Delsarte–Yudin and Cohn–Woo three-point bounds for 11 particles on the sphere S⁶ with the Gaussian core exp(−1.5r²)

N = 11 classical particles lie on the unit sphere in ℝ⁷, and r is the chord between two. The energy E sums exp(−1.5r²) over all 55 pairs, and E₀ is its minimum.

Bounds are rounded outwards (lower ones down, upper ones up). The percentages that pairs and triples leave or close come from the printed bounds.

With t = x·y = 1 − r²/2, a pair has f(t) = exp(3t − 3). The zonal polynomials of S⁶ are P₁ = t, P₂ = (7t² − 1)/6, P₃ = (3t³ − t)/2, P₄ = (33t⁴ − 18t² + 1)/16, … By the addition theorem, each structure factor S_k = 1 + (2/11) Σ_pairs P_k(t) is a sum of squares. For h = Σ c_k P_k,
E = 60.5 c₀ − 5.5 h(1) + Σ_pairs (f − h) + 5.5 Σ_(k≥1) c_k S_k,
so E₀ ≥ 60.5 c₀ − 5.5 h(1) if h ≤ f and c₁, c₂, … ≥ 0.

Where should h touch f? The uniform moments are ⟨t^j⟩ = 0, 1/7, 0, … If S₁ to S_m vanished, a particle's 10 partners would have Σ t^j = 11⟨t^j⟩ − 1 = −1, 4/7, −1, … up to j = m. Rule m, the Gauss or Radau quadrature for these sums, puts w partners at each root t of a polynomial. As f's derivatives are nonnegative, its Hermite interpolant there is an h ≤ f. Each has c_k ≥ 0, and proves E₀ ≥ 5.5 Σ w f. The last column is the rule's own 1 + Σ w P_(m+1)(t), which no real configuration can make negative. All entries are calculated from the unrounded t and w.
m | polynomial | t (w) | f(t) | lower bound | S_(m+1)
1 | 10t + 1 | −1/10 (10) | 0.03688 | 2.028 | −0.55
2 | (t + 1)(21t + 1) | −1 (0.55), −1/21 (9.45) | 0.002479, 0.04316 | 2.2507 | 0.67
At m = 3, 7t² + 14t + 1 has a root outside (−1, 1). Rule 2 has S₄ = 2.1, S₅ = 0.31, S₆ = 1.3, S₇ = 0.55, S₈ = 1.7, and nothing negative up to k = 14, so by duality those degrees add nothing.

For an explicit h of degree 2, round the nodes to −1, −0.05, −0.05 (doubled where h is tangent). Calculated unrounded and shown to 6 decimals, f's divided differences are
order 0: 0.002479, 0.042852, 0.042852
order 1: 0.042498, 0.128556
order 2: 0.090587
h = 0.002479 + 0.042498(t + 1) + 0.090587(t + 1)(t + 0.05)
= 0.049506 + 0.137615t + 0.090587t²
= 0.062447 + 0.137615 P₁ + 0.077646 P₂.
Here f − h = (t + 1)(t + 0.05)² f⁽³⁾(ξ)/6 ≥ 0, h(1) = 0.27771 and E₀ ≥ 2.250.

Could real particles follow rule 2? Call its shells A, B. The polynomials ℓ_a = Σ ℓ_ak P_k that are 1 on shell a and 0 on the others are −0.05 − 1.05 P₁, 1.05 + 1.05 P₁. Sums of their products would be uniform averages, so a pair in shell c, at t, would carry 11 Σ ℓ_ak ℓ_bk P_k(t)/n_k − ℓ_a(1)δ_bc − ℓ_b(1)δ_ac triangles with the other sides a and b, where n_k = 1, 7 counts harmonics. The table uses the unrounded t and ℓ.
ab on c | Gram determinant | count
AA on A | −4 | 0.495
AB on A | −1.098 | −0.945
BB on A | −0.009 | 10.395
AA on B | −1.098 | −0.055
AB on B | −0.009 | 0.605
BB on B | 0.993 | 7.845
The count is negative for AB on A and AA on B. The count is positive, although a negative determinant forbids the triangle, for AA on A, BB on A and AB on B.

For three distinct particles x, y, z let u = x·y, v = x·z, p = y·z − uv and q = (1 − u²)(1 − v²). The zonal polynomials of the azimuths about x become Q₀ = 1, Q₁ = p, Q₂ = (6p² − q)/5, Q₃ = (8p³ − 3pq)/5, Q₄ = (80p⁴ − 48p²q + 3q²)/35, Q₅ = (24p⁵ − 20p³q + 3pq²)/7, … Averaged over triples, M_k[i, j] = 9⟨u^i v^j Q_k⟩ + ⟨u^(i+j) (1 − u²)^k⟩ is positive semidefinite, by the same addition theorem, and the Gram determinant requires q ≥ p². A semidefinite program adds this up to total degree D, and interval arithmetic verifies its bound.
D | moments | nearest shells t (w) with w > 0.06, uncertified | lower bound | seconds
4 | 10 | −1 (0.5), −0.12 (3), −0.01 (6.5) | 2.2746 | 0.05
6 | 22 | −0.91 (0.7), −0.1 (3.8), 0 (5.5) | 2.2946 | 0.2
8 | 40 | −0.93 (0.5), −0.41 (0.8), −0.02 (8.7) | 2.3160 | 0.1
10 | 66 | −1 (0.5), −0.28 (1.9), 0 (7.6) | 2.3183 | 1.4
12 | 101 | −1 (0.5), −0.28 (1.9), 0 (7.6) | no gain | 1.4
14 | 146 | −1 (0.5), −0.28 (1.9), 0 (7.6) | no gain | 2.0

The best of 1000 numerical descents has, numerically, 2 kinds of site (6 + 5). Its pairs lie at t = −1 (×3), −1/4 (×10), 0 (×42), where f = 0.002479, 0.02352, 0.04979. Its verified energy gives 2.3183 ≤ E₀ ≤ 2.3337. Pairs alone leave 3.6% of the upper bound. Triples close 28.8% of that at D = 4, 52.9% at D = 6, 78.7% at D = 8, 81.4% at D = 10, 81.4% at D = 12 and 81.4% at D = 14, leaving 0.66%.

At D = 6 the gain over pairs (uncertified) falls to 18% without M₁ and 30% without M₂. It stays above 95% without any one of q ≥ p², M₀ and M₃. At D = 12, S₁ to S₄ are 0, 0.048, 0.74, 1.9 in the relaxed optimum (where 0 means under 10⁻⁴) and 0, 0.10, 0.64, 2.0 in the trial. On the trial, the certificate's slack comes from M₂ (over 99%) and smaller terms (under 1%). No pair's slack can exceed the gap, so interval bounds on it show that a ground state has every r ≥ 1.05.